Choosing moments to bound the energy of a 3×3 torus in the attractive Hubbard model

The nine sites have one orbital each, and the 18 bonds are 1–2–3, 4–5–6, 7–8–9, 1–3, 1–4, 1–7, 2–5, 2–8, 3–6, 3–9, 4–6, 4–7, 5–8, 6–9 and 7–9. The Hamiltonian is H = −t Σ hᵢⱼ + U Σ nᵢ↑nᵢ↓, where hᵢⱼ = Σσ (c†ᵢσ cⱼσ + h.c.) hops along a bond. Here t = 1 and U = −6, so energies are in units of t.

E₀ is the lowest energy of this finite lattice model with 11 electrons. Which of 10 families of constraints raise a lower bound on it most cheaply?

Bounds are rounded outwards (lower ones down, upper ones up, after a tiny safety margin that can shift even round values), and in the table of candidates, shares between 1.5% and 2% are rounded down. Unless stated otherwise, gaps and percentages come from the printed numbers.

The one-electron levels are −4, −1 (four times) and 2 (four times), so 11 free electrons leave an open shell, with one in the four orbitals at 2, at a total of −14.00. With the interaction, the best determinant found gives E₀ ≤ −35.805, and a Lanczos vector of spin 1/2 over 10,584 determinants gives E₀ ≤ −37.376. Their difference, 1.571, serves as the correlation energy.

A ground state chosen with total Sᶻ = ½ makes the matrix ⟨A†B⟩ positive semidefinite for A, B in any list of operators, and has ⟨A†(Σnᵢ − 11)⟩ = ⟨A†(Sᶻ − ½)⟩ = 0, so the least ⟨H⟩ under these conditions is a lower bound. The first list has 1, cᵢσ, nᵢ, nᵢ↑nᵢ↓, cᵢ↑cᵢ↓, the spins Sᵢ and their adjoints. Averaging over the 72 permutations of the sites that preserve H leaves 23 unknown moments, and the bound is −44.001, which up to rounding is the free value plus U for five pairs. No state has the optimal moments found. They make site 1 empty, single and double with probabilities p₀ = 0.333, p₁ = 0.111 and p₂ = 0.556, for which Cauchy–Schwarz limits √(⟨h₁₂⟩² + ⟨h₁₃⟩² + ⟨h₁₄⟩² + ⟨h₁₇⟩²) to √(8p₁)(√p₀ + √p₂) = 1.25, yet they have √(0.778² + 0.778² + 0.778² + 0.778²) = 1.56.

At site 1 the equations of motion are
  [c₁↑, H] = −c₂↑ − c₃↑ − c₄↑ − c₇↑ − 6n₁↓c₁↑,
  [n₁↓c₁↑, H] = −6n₁↓c₁↑ − (n₁↓c₂↑ − S⁻₁c₂↓ + c†₂↓c₁↑c₁↓) − (n₁↓c₃↑ − S⁻₁c₃↓ + c†₃↓c₁↑c₁↓) − (n₁↓c₄↑ − S⁻₁c₄↓ + c†₄↓c₁↑c₁↓) − (n₁↓c₇↑ − S⁻₁c₇↓ + c†₇↓c₁↑c₁↓).
They suggest some of these 10 candidates, each taken together with adjoints, spin-rotated images and i ↔ j:
- Hubbard operators: nᵢ↓cᵢ↑ on the 9 sites
- bond hops: c†ᵢσ cⱼσ′ on the 18 bonds
- bond pairs: cᵢσ cⱼσ′ on the 18 bonds
- charge-dressed electrons: nᵢcⱼ↑ on the 18 bonds
- pair-dressed holes: c†ⱼ↓cᵢ↑cᵢ↓ on the 18 bonds
- electron triples: cᵢ↑cᵢ↓cⱼ↑ on the 18 bonds
- assisted hops: Σσ (nᵢ,−σ − ½)c†ᵢσ cⱼσ on the 18 bonds
- distant charge dressings: nᵢcₖ↑ on the 18 pairs i, k two bonds apart
- distant pair dressings: c†ₖ↓cᵢ↑cᵢ↓ on the 18 pairs i, k two bonds apart
- two-site density matrices: ρ ⪰ 0 on the 18 bonds

Each round tries every candidate left. The table gives the share of the remaining gap that it closes, and in brackets the moments that it adds. Of those that close at least 2% and a third of the round's largest share, the best per added moment is kept. A row ends when its family is kept. Nothing tried in round 6 reaches 2%, so we stop there. Figures for sets whose bounds aren't printed use unrounded values.

candidate | round 1 | round 2 | round 3 | round 4 | round 5 | round 6
Hubbard operators | 72% (8)
bond hops | 62% (55) | 1.5% (53) | 8% (45) | <0.1% (43) | 0.2% (37) | 0.2% (37)
bond pairs | 0% (28) | 0% (26) | 0.1% (22) | 0% (19) | 0% (19) | 0% (18)
charge-dressed electrons | 0% (40) | 29% (42)
pair-dressed holes | 0% (36) | 5% (42) | 31% (58)
electron triples | 0% (39) | 0% (35) | 0% (27) | 1% (14) | 0.1% (14) | 0.3% (0)
assisted hops | 25% (46) | 0% (41) | 0% (38) | 0% (34) | 0% (33) | 0% (33)
distant charge dressings | 0% (40) | 0% (42) | 9% (40) | 11% (55)
distant pair dressings | 0% (36) | 1% (42) | 1.7% (66) | 11% (77) | 21% (57)
two-site density matrices | 20% (4) | 0% (0) | 0% (0) | 0% (0) | 0% (0) | 0% (0)

round | added | moments | largest block | seconds for the kept set | E₀ ≥ | gap/correlation energy
1 | Hubbard operators | 31 | 11 | 0.05 | −39.262 | 120%
2 | charge-dressed electrons | 73 | 20 | 0.1 | −38.715 | 85%
3 | pair-dressed holes | 131 | 32 | 0.3 | −38.301 | 59%
4 | distant charge dressings | 186 | 37 | 0.7 | −38.203 | 53%
5 | distant pair dressings | 243 | 46 | 1.3 | −38.032 | 42%

The charge-dressed electrons work together with the Hubbard operators: they raise the bound by under 0.001 in round 1, but by 0.547 in round 2. Once the Hubbard operators are in, the gain from bond hops falls from 4.128 to 0.029. Leaving one family out of the final set multiplies its gap by 1.51 (Hubbard operators), 2.3 (charge-dressed electrons), 1.70 (pair-dressed holes), 1.26 (distant charge dressings) and 1.26 (distant pair dressings).

Here are some uncertified moments of the optima found, beside the symmetry-averaged trial state's.

moment | round 1 | round 2 | round 5 | trial state
⟨n₁↑n₁↓⟩ | 0.505 | 0.502 | 0.503 | 0.489
⟨h₁₂⟩ | 0.666 | 0.643 | 0.603 | 0.610

The mean occupations per one-electron orbital, each rounded on its own, are:

level | round 1 | round 2 | round 5 | trial state
−4.000 | 1.979 | 1.928 | 1.913 | 1.907
−1.000 | 1.843 | 1.835 | 1.781 | 1.795
2.000 | 0.412 | 0.433 | 0.491 | 0.479

With the multipliers checked in interval arithmetic, the families kept give −38.032 ≤ E₀ ≤ −37.376. For other values of U, here is the bracket with the first list and Hubbard operators, and the share of it that one more family closes.

U | −8 | −2 | 1 | 2 | 4 | 8 | 16
E₀ ≤ | −46.400 | −21.052 | −10.761 | −7.709 | −2.115 | 7.613 | 24.807
E₀ ≥ | −48.480 | −21.734 | −10.929 | −8.247 | −3.359 | 5.818 | 22.872
bond hops | 0% | 22% | 6% | 17% | 16% | 3% | 0%
bond pairs | 0% | 0% | 0% | 0% | 0% | 0% | 0%
charge-dressed electrons | 28% | 34% | 12% | 8% | 12% | 8% | 4%
pair-dressed holes | 4% | 21% | 17% | 11% | 6% | 2% | 1%
electron triples | 0% | 0% | 0% | 0% | 0% | 0% | 0%
assisted hops | 0% | 0% | 0% | 0% | 0% | 0% | 0%
distant charge dressings | 0.3% | 2% | 6% | 4% | 3% | 2% | 1%
distant pair dressings | 2% | 2% | 4% | 3% | 2% | 1% | 0.3%
two-site density matrices | 0% | 0% | 0% | 0% | 0% | 0% | 0%